Bounding an observable with 2-RDM conditions: the π electrons of the penta-2,4-dieniminium ion with its C3–H10 bond stretched to 1.85 Å

The penta-2,4-dieniminium ion (C₅H₈N⁺, SMILES C=C/C=C/C=[NH2+], with its heavy atoms numbered from the left), with its C3–H10 bond stretched from 1.08 to 1.85 Å. Bond lengths in Å: C1–C2 1.34; C3–C4 1.37; C4–C5 1.40; C5–N 1.31. We keep 6 electrons in 6 atom-centred combinations of RHF/6-31G orbitals, and freeze the other 38. They are 1 = p(C1), 2 = p(C2), 3 = p(C3), 4 = p(C4), 5 = p(C5), 6 = p(N).

H = Σ h_pq E_pq + ½ Σ (pq|rs)(E_pq E_rs − δ_qr E_ps), where E_pq = a_p†a_q + b_p†b_q, and a and b annihilate up and down electrons. Our bounds are for this finite model, defined by these rounded integrals, with h_pq = h_qp, (pq|rs) = (qp|rs) = (rs|pq) and all others zero. All energies are in millihartree.
h11 = −1276, h22 = −1539, h33 = −1647, h44 = −1739, h55 = −1727, h66 = −1847, h12 = −137, h13 = 8, h14 = −1, h15 = −2, h16 = 2, h23 = −120, h24 = 5, h26 = 1, h34 = −128, h35 = 9, h36 = −4, h45 = −123, h46 = 5, h56 = −132
(11|11) = 615, (11|22) = 329, (11|33) = 205, (11|44) = 139, (11|55) = 107, (11|66) = 86, (22|22) = 630, (22|33) = 320, (22|44) = 203, (22|55) = 138, (22|66) = 107, (33|33) = 642, (33|44) = 328, (33|55) = 207, (33|66) = 142, (44|44) = 624, (44|55) = 323, (44|66) = 209, (55|55) = 642, (55|66) = 343, (66|66) = 703
(12|12) = 5, (23|23) = 4, (34|34) = 5, (45|45) = 4, (56|56) = 5
(11|12) = −11, (11|14) = 4, (11|15) = 1, (11|16) = −2, (11|23) = −2, (11|24) = −1, (11|34) = −2, (11|36) = 1, (11|56) = −1, (22|12) = −12, (22|13) = 1, (22|23) = −7, (22|24) = 3, (22|25) = 2, (22|26) = −1, (22|34) = −4, (22|35) = −1, (22|36) = 1, (22|45) = −1, (22|56) = −1, (33|12) = −4, (33|23) = −8, (33|24) = 1, (33|34) = −10, (33|36) = 3, (33|45) = −2, (33|56) = −3, (44|12) = −2, (44|13) = −1, (44|14) = 4, (44|15) = −1, (44|23) = −3, (44|24) = 2, (44|34) = −10, (44|35) = 1, (44|45) = −8, (44|46) = 5, (44|56) = −5, (55|13) = −1, (55|14) = 1, (55|15) = 1, (55|23) = −2, (55|25) = 2, (55|34) = −3, (55|45) = −9, (55|46) = 1, (55|56) = −9, (66|15) = 1, (66|16) = −3, (66|23) = −1, (66|25) = 1, (66|26) = −2, (66|34) = −1, (66|35) = −2, (66|36) = 5, (66|45) = −5, (66|46) = 7, (66|56) = −10
(34|45) = 1, (46|56) = −1

We want two-sided bounds on A = E54, the bond order between p(C4) and p(C5), in the lowest singlet. Which conditions matter for it? The variational 2-RDM (two-electron reduced density matrix) lower bound, or bootstrap, is a semidefinite program. Its unknowns are the one- and two-body moments (expectation values), and it minimizes ⟨H⟩ under conditions that the true state meets. The moments that it finds, the minimizer, need not be those of any state. They can be taken real, and averaged over spin rotations. We start with the sum rules ⟨N⟩ = 6, ⟨E_pq N⟩ = 6⟨E_pq⟩ and ⟨S²⟩ = 0, and with ⟨O†O⟩ ≥ 0 for every O that removes two electrons (the P condition), adds two (Q) or moves one (G). To bound A, we minimize ⟨A⟩ or ⟨−A⟩ instead, with the ceiling ⟨H⟩ ≤ −7321.40, which is just above the energy of the trial state. At each step we try further conditions, going on to larger ones, up to a limit, if none gains much. We shortlist them by their results, and from that list keep the cheapest that narrows the range at least two thirds as much as the best. Tables also give the gain in the energy bound.

For orbital 1, say, α1 = a1†a1, β1 = b1†b1, α1′ = 1 − α1, n1 = E11, m1 = 2 − n1, q1 = n1 − 1, S1 is its spin, and s1 projects on single occupation. A configuration lists the number of electrons in each orbital. We compare with a trial state, here the lowest singlet eigenvector, at −7321.411. Its main configurations, with their weights rounded down, are 111111 16.4%, 111102 13.6%, 110202 7.0%, 110211 6.2%, 110112 4.6%, 021111 4.1%. Numbers are computed in floating point unless they are called proved. Proved bounds are rounded outwards. Unproved energies and gains can be off by 1 in their last digit, as we round them so that they add up. Working uses the printed numbers, an expectation value given without working uses the unrounded moments, and a 0 may be a small number rounded.

The trial state has ⟨A⟩ = 0.4793. Adding λA to H, made Hermitian, would change its energy by λ⟨A⟩ − ½χλ² to second order, with χ = 1.23 per hartree. So actual states with a small extra energy g can shift ⟨A⟩ by about √(2χg). P, Q and G bound the energy by −7329.753, which is g = 8.353 below the ceiling, and that suggests a range of ±0.1433. Diagonalizing H + λA for all λ shows that actual singlet states within that g shift it by −0.1504 and +0.1360 at most.

Step 1. The range is 0.3480 to 0.6216, a width of 0.2736. We always look at the end that is further from the trial state's value. Here that is the upper end, the minimizer of ⟨−A⟩. We show a few of the moments, rounded, in units of 10⁻⁴. We mostly pick ones that differ a lot from the trial state's, or that A or a test below depends on.
moment | meaning | trial state | minimizer
q4q5 | excess electrons in p(C4) times excess electrons in p(C5) | −1496 | −1971
S3·S4 | spin correlation of p(C3) and p(C4) | −3195 | −2467
S4·S5 | spin correlation of p(C4) and p(C5) | −1132 | −2055
S5·S6 | spin correlation of p(C5) and p(N) | −2849 | −2184
E32 | an electron from p(C2) to p(C3) | 3955 | 4461
E43 | an electron from p(C3) to p(C4) | 7415 | 6416
E54 | an electron from p(C4) to p(C5) | 4793 | 6216
Against the trial state, the minimizer changes the terms of H that move no electrons by −13.60. Among the others, it saves most on moving an electron from p(C4) to p(C5) (−40.40), then an electron from p(C2) to p(C3) (−13.20).

In the first two steps we search separately for broken equations ⟨[H, E_pq]⟩ = 0, and may reserve a numbered test for one of them, even if other kinds of test promise more. To find the other numbered tests, we scan thousands of simple inequalities at the minimizer, and pick a few that it breaks, favouring short ones with a large estimated gain.

(1) An eigenstate's energy doesn't change to first order when p(C5) is rotated into p(C3), so ⟨[H, E35]⟩ = 0. We write out the commutator's largest terms, with the moments as plain numbers, and add the others last.
⟨[H, E35]⟩ = ⟨599 E53 − 155 E54 + 140 E43 − 435 E53m3 + 151 E63 − 201 E53q6 − 435 E53n5 + …⟩ = 599(0.2001) − 155(0.6216) + 140(0.6416) − 435(0.1392) + 151(−0.3136) − 201(0.2001) − 435(0.0711) + 21.88 ≈ −43.84, which is impossible.

(2) An odd number of electrons in p(C4), p(C5) and p(N) leaves a net spin. With Y = q4 + q5 + q6 and T = S4 + S5 + S6, Y + 2Tz is odd, so its square is at least 1, and averaging over rotations gives 3Y² + 4T² ≥ 3.
⟨Y²⟩ = ⟨3 − s4 − s5 − s6 + 2 q4q5 + 2 q4q6 + 2 q5q6⟩ = 30000 − 6172 − 5705 − 4306 + 2(−1971) + 2(490) + 2(−3090) = 4675
⟨T²⟩ = ⟨¾ s4 + ¾ s5 + ¾ s6 + 2 S4·S5 + 2 S4·S6 + 2 S5·S6⟩ = ¾(6172) + ¾(5705) + ¾(4306) + 2(−2055) + 2(94) + 2(−2184) ≈ 3847
⟨3Y² + 4T² − 3⟩ = 3(4675) + 4(3847) − 30000 = −587, which is impossible. The trial state gives 300.

Erdahl's T1 condition is ⟨O†O + OO†⟩ ≥ 0 for any sum O of products of three annihilators. The three-body terms cancel. T2 is like T1, but for products of a creator followed by two annihilators. Braces limit O to some orbitals. Three sets in braces give the orbitals for each of O's three factors. Doublet or quartet limits O to that spin. We can ask that a few orbitals have a positive reduced density matrix, with only the electron numbers and spins that the other orbitals can complete. Its higher moments are new unknowns, shared with any other condition on those orbitals. The Brillouin conditions are ⟨[H, E_pq]⟩ = 0, which holds in any eigenstate.
A condition's cost is its number of Lagrange multipliers: one for an equation or inequality, and r(r + 1)/2 for each spin block with r rows, which makes 2034 for P, Q and G.
To search for good orbitals for a type of condition, we estimate the gains of many choices for the end that we look at, solve with up to three of the most promising, and list the best for that end. Other candidates may just take the orbitals of a numbered test. In all we solve with 13 conditions, and list 7.
condition | cost | energy gain | least ⟨A⟩ | greatest ⟨A⟩ | width
(1) alone | 1 | 0.000 | 0.3836 | 0.5870 | 0.2034
Brillouin conditions | 15 | 0.000 | 0.4192 | 0.5518 | 0.1326
(2) for every choice of orbitals | 20 | 0.191 | 0.3485 | 0.6193 | 0.2708
density matrix of {4,5,6} | 105 | 1.652 | 0.3612 | 0.6105 | 0.2493
doublet T1 on {1,2,3}{1,2,3}{1,2,4} | 153 | 1.981 | 0.3634 | 0.6022 | 0.2388
T2 on {1,2,3} | 423 | 0.100 | 0.3488 | 0.6203 | 0.2715
T2 on {3,4,5,6}†{1,2}{1,3} | 484 | 0.324 | 0.3496 | 0.6178 | 0.2682
The Brillouin conditions close 0% of the energy gap, but 52% of the range. We keep the Brillouin conditions.

Step 2. We look at the upper end, the minimizer of ⟨−A⟩.
moment | meaning | trial state | minimizer
S1·S3 | spin correlation of p(C1) and p(C3) | 191 | 59
S1·S6 | spin correlation of p(C1) and p(N) | −232 | −563
S2·S3 | spin correlation of p(C2) and p(C3) | −914 | −1253
S4·S5 | spin correlation of p(C4) and p(C5) | −1132 | −1767
E54 | an electron from p(C4) to p(C5) | 4793 | 5518

(3) This tests the amplitude for moving an electron from p(C1) to p(C4) with the T1 operators u = a1a2a3 and v = a2a3a4, writing (u,v) for ⟨u†v + vu†⟩.
(u,u) = ⟨α1α2α3 + α1′α2′α3′⟩ = ⟨¼ + ¼ q1q2 + ¼ q1q3 + ¼ q2q3 + ⅓ S1·S2 + ⅓ S1·S3 + ⅓ S2·S3⟩ = 2500 + ¼(−2565) + ¼(485) + ¼(−1037) + ⅓(−4059) + ⅓(59) + ⅓(−1253) ≈ −30, which is already impossible
(v,v) = ⟨α2α3α4 + α2′α3′α4′⟩ = ⟨¼ + ¼ q2q3 + ¼ q2q4 + ¼ q3q4 + ⅓ S2·S3 + ⅓ S2·S4 + ⅓ S3·S4⟩ = 2500 + ¼(−1037) + ¼(−6) + ¼(−2343) + ⅓(−1253) + ⅓(212) + ⅓(−2644) ≈ 425
(u,v) = ⟨−a4†a1 + a4†a1α2 + a4†a1α3⟩ = ⟨−⅙ E41 + ⅙ E41q2 + ⅙ E41q3 − ⅙ E21E42 − ⅙ E31E43⟩ = −⅙(−2402) + ⅙(70) + ⅙(202) − ⅙(633) − ⅙(2639) ≈ −100
For O = 6u + v, (O,O) = 36(−30) + 425 + 12(−100) = −1855, which is impossible. The trial state gives 145.

We solve with 14 conditions, and list 6.
condition | cost | energy gain | least ⟨A⟩ | greatest ⟨A⟩ | width
(3) alone | 1 | 0.678 | 0.4204 | 0.5469 | 0.1265
T2 on {1,2} | 39 | 0.000 | 0.4192 | 0.5518 | 0.1326
density matrix of {1,2,3} | 105 | 1.373 | 0.4245 | 0.5450 | 0.1205
quartet T2 on {1,2,3}†{1,3,4}{2,3,4} | 171 | 0.629 | 0.4224 | 0.5480 | 0.1256
T1 on {1,2,3,4} | 220 | 2.412 | 0.4275 | 0.5376 | 0.1101
T2 on {1,2,3,4,6}†{1}{2,3,4} | 585 | 0.721 | 0.4223 | 0.5478 | 0.1255
We keep T1 on {1,2,3,4}.

Step 3. We look at the upper end, the minimizer of ⟨−A⟩.
moment | meaning | trial state | minimizer
S3·S4 | spin correlation of p(C3) and p(C4) | −3195 | −2716
S4·S5 | spin correlation of p(C4) and p(C5) | −1132 | −1603
E54 | an electron from p(C4) to p(C5) | 4793 | 5376
E64q5 | an electron from p(C4) to p(N), times excess electrons in p(C5) | −955 | −1008
E65m5 | an electron from p(C5) to p(N), times holes in p(C5) | 5243 | 4733

(4) This tests the amplitude for moving an electron from p(C5) to p(N) with the T1 operators u = a5b5a6, v = a5a6b6 and w = a4a5b5.
(u,u) = ⟨α5β5α6 + α5′β5′α6′⟩ = ⟨½ − ½ s5 + ½ q5q6⟩ = 442
(v,v) = ⟨α5α6β6 + α5′α6′β6′⟩ = ⟨½ − ½ s6 + ½ q5q6⟩ = 965
(w,w) = ⟨α4α5β5 + α4′α5′β5′⟩ = ⟨½ − ½ s5 + ½ q4q5⟩ = 1400
(u,v) = ⟨b6†b5 − b6†b5α5 − b6†b5α6⟩ = ⟨−½ E65n6 + ½ E65m5⟩ = −621
(u,w) = ⟨−a6†a4 + a6†a4α5 + a6†a4β5⟩ = ⟨½ E64q5⟩ = −504
(v,w) = ⟨−a6†b6†b5a4⟩ = ⟨−½ E64E65⟩ = 334
For O = 9u + 5v + 2w, (O,O) = 81(442) + 25(965) + 4(1400) + 90(−621) + 36(−504) + 20(334) = −1827, which is impossible. The trial state gives 3352.

We solve with 12 conditions, and list 6.
condition | cost | energy gain | least ⟨A⟩ | greatest ⟨A⟩ | width
(4) alone | 1 | 0.160 | 0.4277 | 0.5370 | 0.1093
(4) for every choice of orbitals | 120 | 0.160 | 0.4277 | 0.5370 | 0.1093
quartet T1 | 210 | 0.849 | 0.4300 | 0.5320 | 0.1020
T2 on {3,4,5,6}†{1}{1,2,3} | 246 | 0.179 | 0.4277 | 0.5366 | 0.1089
quartet T2 on {3,4,5,6} | 300 | 0.880 | 0.4298 | 0.5338 | 0.1040
T1 on {1,4,5}{4,5,6}{2,3,4,5,6} | 1171 | 3.226 | 0.4419 | 0.5194 | 0.0775
We keep T1 on {1,4,5}{4,5,6}{2,3,4,5,6}.

Step 4. We look at the upper end, the minimizer of ⟨−A⟩.
moment | meaning | trial state | minimizer
S3·S4 | spin correlation of p(C3) and p(C4) | −3195 | −2841
S4·S5 | spin correlation of p(C4) and p(C5) | −1132 | −1411
S5·S6 | spin correlation of p(C5) and p(N) | −2849 | −2521
E32 | an electron from p(C2) to p(C3) | 3955 | 4121
E54 | an electron from p(C4) to p(C5) | 4793 | 5194

T2′ extends T2 by letting each of its two squares add its own single annihilators, on any of the same orbitals, to O. The stability condition is ⟨[O†, [H, O]]⟩ ≥ 0 for every combination O of the E_pq, which keeps N and S and so can't lower the energy.
We solve with 15 conditions, and list 9.
condition | cost | energy gain | least ⟨A⟩ | greatest ⟨A⟩ | width
density matrices of {1,2,3}, {1,2,4}, {1,2,5} and {1,2,6} | 420 | 0.307 | 0.4445 | 0.5179 | 0.0734
T2′ on {1,2,3}†{1,3}{1,2,3} | 510 | 0.153 | 0.4433 | 0.5187 | 0.0754
stability condition | 666 | 0.000 | 0.4419 | 0.5194 | 0.0775
density matrix of {1,2,3,4} | 860 | 1.210 | 0.4513 | 0.5096 | 0.0583
T1 on {1,2,3,4,5} | 875 | 0.881 | 0.4491 | 0.5130 | 0.0639
doublet T2 on {1,2,3,4,5,6}†{1,2,3}{1,2,3} | 1485 | 0.423 | 0.4450 | 0.5160 | 0.0710
density matrices of {1,2,3,4} and {1,2,3,5} | 1720 | 1.403 | 0.4532 | 0.5078 | 0.0546
all of T1 | 2695 | 1.837 | 0.4580 | 0.5025 | 0.0445
T2 on {1,2,3,4,5,6}†{1,2}{1,2,3,4} | 3093 | 0.797 | 0.4482 | 0.5133 | 0.0651
We keep the density matrices of {1,2,3,4} and {1,2,3,5}.

Step 5. We look at the upper end, the minimizer of ⟨−A⟩.
moment | meaning | trial state | minimizer
S3·S4 | spin correlation of p(C3) and p(C4) | −3195 | −2949
S4·S5 | spin correlation of p(C4) and p(C5) | −1132 | −1330
S5·S6 | spin correlation of p(C5) and p(N) | −2849 | −2622
E32 | an electron from p(C2) to p(C3) | 3955 | 4066
E54 | an electron from p(C4) to p(C5) | 4793 | 5078

We solve with 9 conditions, and list 5.
condition | cost | energy gain | least ⟨A⟩ | greatest ⟨A⟩ | width
T1 on {2,3,4,5} | 220 | 0.007 | 0.4533 | 0.5078 | 0.0545
stability condition | 666 | 0.000 | 0.4532 | 0.5078 | 0.0546
density matrix of {1,3,4,5} | 860 | 0.786 | 0.4621 | 0.4973 | 0.0352
T2 on {3,4,5,6}†{4,5,6}{3,4,5,6} | 2130 | 0.051 | 0.4537 | 0.5071 | 0.0534
T2′ on {3,4,5,6}†{3,4,6}{3,4,5,6} | 2646 | 0.211 | 0.4556 | 0.5050 | 0.0494
We keep the density matrix of {1,3,4,5}.

For comparison, we add whole conditions to P, Q and G in place of ours.
condition | cost | energy gap | width | width with the Brillouin conditions too
all of T1 | 2695 | 0.867 | 0.0929 | 0.0445
all of T2′ | 30201 | 0.102 | 0.0333 | 0.0159

For the conditions that we kept, the Lagrange multipliers write A and −A as constants plus terms with nonnegative expectation values (sum-of-squares certificates, too long to print). Rounding them and the trial state, checking in exact arithmetic and rounding the result outwards proves 0.4621 ≤ ⟨A⟩ ≤ 0.4974.